Bound states of a network with four attractive vertices and four leads

The wires are AB, AC, BD, CE, DE, DF of length 1. Half-infinite leads start at B (three of them) and F. A continuous ψ has the energy ∫ψ′² + Σαψ(vertex)², with α = −1 at A, C, E and F; α = 0 at D; α = 2 at B. Count the levels λ = −κ² below the continuum, and bound them.

Bounds on λ and κ are rounded outwards (lower ones down, upper ones up), and for the supersolution κ coth κℓ is rounded down and κ/sinh κℓ up. Percentages and factors come from the printed bounds, and are rounded up.

For given vertex values, named after the vertices, the least energy is approached with ψ linear on the wires and nearly constant on the leads:

A² + 4B² + C² + 3D² + E² − 2AB − 2AC − 2BD − 2CE − 2DE − 2DF
= (A − B − C)² + 3(B − C/3 − D/3)² − (1/3)(C + D + 3E)² + 4E² + 3(D − F/3)² − (1/3)F².

With two negative squares, there are exactly two negative levels.

Cutting every wire at its midpoint lowers all levels, and forcing ψ = 0 at a vertex's neighbours raises the lowest. Either way, each attractive vertex is left at the centre of a star, whose κ solves one equation.

vertex | cut star | pinned star
A, C, E | κ[2 tanh(κ/2)] = 1, κ ≤ 1.044 | unbound: Σ1/ℓ = 2 ≥ 1
F | κ[1 + tanh(κ/2)] = 1, κ ≤ 0.739 | unbound: Σ1/ℓ = 1 ≥ 1

So λ₁ ≥ −1.09. No pinned star binds, though the network does.

For given vertex values, the least energy plus κ²∫ψ² is a quadratic form. Its matrix Q has the diagonal α + κ×(leads) + Σκ coth κℓ and the off-diagonals −κ/sinh κℓ. At κ = 0.81, (κ coth κℓ, κ/sinh κℓ) is (1.209, 0.899) for ℓ = 1. Rounded down and applied to (41, 8, 56, 18, 47, 16), Q gives

A: 1.418×41 − 0.899×(8 + 56) = 0.602
B: 6.848×8 − 0.899×(41 + 18) = 1.743
C: 1.418×56 − 0.899×(41 + 47) = 0.296
D: 3.627×18 − 0.899×(8 + 47 + 16) = 1.457
E: 1.418×47 − 0.899×(56 + 18) = 0.12
F: 1.019×16 − 0.899×18 = 0.122

Such a positive vector with no negative row (a supersolution) makes Q positive semidefinite, so λ₁ ≥ −0.6561. In general Q has one negative pivot for each level below −κ². Take the pivots from A to F.

At κ = 0.801 they are 1.41, 6.24, 0.783, 3.48, 0.089, 0.023, and at 0.8 the negative one is F's −0.022, so −0.6417 ≤ λ₁ ≤ −0.6400.
At κ = 0.278 they are 1.05, 3.96, −0.093, 3.41, 10.9, 0.00084, and at 0.277 the negative ones are C's −0.094 and F's −0.00056, so −0.07729 ≤ λ₂ ≤ −0.07672.

Against those upper bounds, κ² of the deepest cut stars overstates the binding energies by at most 71% and a factor of 15, and the supersolution, with κ set just above the numerical ground state's, overstates the first by at most 2.6%.

With R the inverse of the zero-energy form's matrix, changing one α by −1/Rᵥᵥ makes that form singular, and a level passes through zero.

vertex | α | Rᵥᵥ | the count becomes
A | −1 | 0 | 2 for every α
B | 2 | 1/4 | 3 for α < −2
C | −1 | −3/4 | 1 for α ≥ 1/3
D | 0 | 0 | 2 for every α
E | −1 | 1/4 | 3 for α < −5
F | −1 | −3 | 1 for α ≥ −2/3